Where are the electrons of Eu⁵⁰⁺?

Eu⁵⁰⁺ (aluminium-like europium) has 13 electrons and a fixed nucleus, with H = Σᵢ(−½∇ᵢ² − 63/rᵢ) + W (continuum, nonrelativistic, atomic units), where W sums 1/rᵢⱼ over 78 pairs. Let n count the electrons within R of the nucleus. Bound ⟨n⟩ in an exact ground state, of energy E, for R = 0.033, 0.1 and 0.27 bohr.

Bounds are rounded outwards (lower ones down, upper ones up). The gap and percentages come from the printed numbers.

The Hartree–Fock determinant [Ne] 3s² 3p ²P° gives E ≤ −7892.4. So for any number t, a lower bound L on H + tn gives, in the ground state, t⟨n⟩ ≥ L − E ≥ L + 7892.4. Smearing the 13 electrons to Gaussians of width s lowers their repulsion, and their difference from a screening charge (charges q shaped like exp(−r²/a²)) has a positive Coulomb energy. Dropping that square gives Onsager's inequality W ≥ Σᵢu(rᵢ) − D, with u(r) = maxₛ[Σq erf(r/√(a² + s²))/r − 1/(√(2π)s)] and D = ΣΣqq′/√(π(a² + a′²)). That leaves independent electrons, whose lowest levels we add up. At t = 0, (q, a) = (1.8, 0.024), (6.6, 0.072), (4.5, 0.19) gives D ≤ 727.03 (the unrounded sum of self-energies near 53.9, 241, 42.5 and cross terms near 177, 47.7, 165). At a few radii, with one term for each Gaussian and the smeared electron's self-energy last, adding the terms as rounded:

r | best s | u(r) | screened charge 63 − ru
0.01 | 0.016 | 68 + 100 + 27 − 25 = 170 | 61.3
0.02 | 0.018 | 59 + 98 + 27 − 22 = 162 | 59.8
0.05 | 0.028 | 34.0 + 84.5 + 25.9 − 14.2 = 130.2 | 56.5
0.1 | 0.047 | 17.9 + 59.4 + 23.9 − 8.5 = 92.7 | 53.7
0.2 | 0.093 | 9.0 + 32.5 + 18.4 − 4.3 = 55.6 | 51.9
0.5 | 0.25 | 3.58 + 13.11 + 8.78 − 1.60 = 23.87 | 51.1

Lower bounds on the filled levels of −½∇² − 63/r + u are 1s² −1828.01, 2s² −397.72, 2p⁶ −387.72, 3s² −163.75, 3p −160.01, so E ≥ −7265.29 − 727.03 ≥ −7992.4. That gap, 100.0 or 1.3% of the upper bound's size, gets divided by t, so t can't be small, while a large t distorts the atom.

The term tn is a barrier of radius R for t > 0, which bounds the count from below, and a well for t < 0, which bounds it from above. The screening is refitted each time. The table has the best t tried from a round series, and, if that gives information, a smaller and a larger one.

R | t | L | count
0.033 | 300 | −7414.3 | ≥ 1.5
0.033 | 700 | −6709.1 | ≥ 1.6
0.033 | 1500 | −5593.5 | ≥ 1.5
0.033 | −200 | −8402.5 | ≤ 2.6
0.033 | −500 | −9058.2 | ≤ 2.4
0.033 | −1000 | −10303.1 | ≤ 2.5
0.1 | 70 | −7480.7 | ≥ 5.8
0.1 | 150 | −6955.2 | ≥ 6.2
0.1 | 300 | −6190.9 | ≥ 5.6
0.1 | −100 | −8785.0 | ≤ 9.0
0.1 | −200 | −9635.7 | ≤ 8.8
0.1 | −500 | −12655.3 | ≤ 9.6
0.27 | 70 | −7179.1 | ≥ 10.1
0.27 | 150 | −6327.7 | ≥ 10.4
0.27 | 300 | −4814.0 | ≥ 10.2
0.27 | −1000 | −20907.0 | ≤ 13.1 (no information)

For the barrier of height 700 and radius 0.033, (q, a) = (1.6, 0.027), (6.8, 0.08), (4.5, 0.18) gives D ≤ 678.63 and, per electron, the lower bounds 1s² −1332.54, 2p⁶ −363.97, 2s² −359.61, 3d³ −154.10, so H + tn ≥ −6030.42 − 678.63 ≥ −6709.1. Hence ⟨n⟩ ≥ (−6709.1 + 7892.4)/700 ≥ 1.6.

For the well of depth 500 and radius 0.033, (q, a) = (2, 0.023), (6.6, 0.068), (4.3, 0.19) gives D ≤ 780.65 and, per electron, the lower bounds 1s² −2220.27, 2s² −416.63, 2p⁶ −416.45, 3s² −168.49, 3p −168.03, so H + tn ≥ −8277.51 − 780.65 ≥ −9058.2. Hence ⟨n⟩ ≤ (−9058.2 + 7892.4)/(−500) ≤ 2.4.

Taking the best rows, and that the count lies between 0 and 13:

R | subshells with ⟨r⟩ < R | determinant's count | certified count | enclosed charge 63 − ⟨n⟩
0.033 | 1s | 2.0 | 1.6 to 2.4 | 60.6 to 61.4
0.1 | 1s 2p | 7.5 | 6.2 to 8.8 | 54.2 to 56.8
0.27 | 1s 2s 2p 3s 3p | 12.0 | 10.4 to 13.0 | 50.0 to 52.6

The intervals span 40%, 35% and 22% of the determinant's counts. On average at most 2.6 electrons lie beyond 0.27 bohr.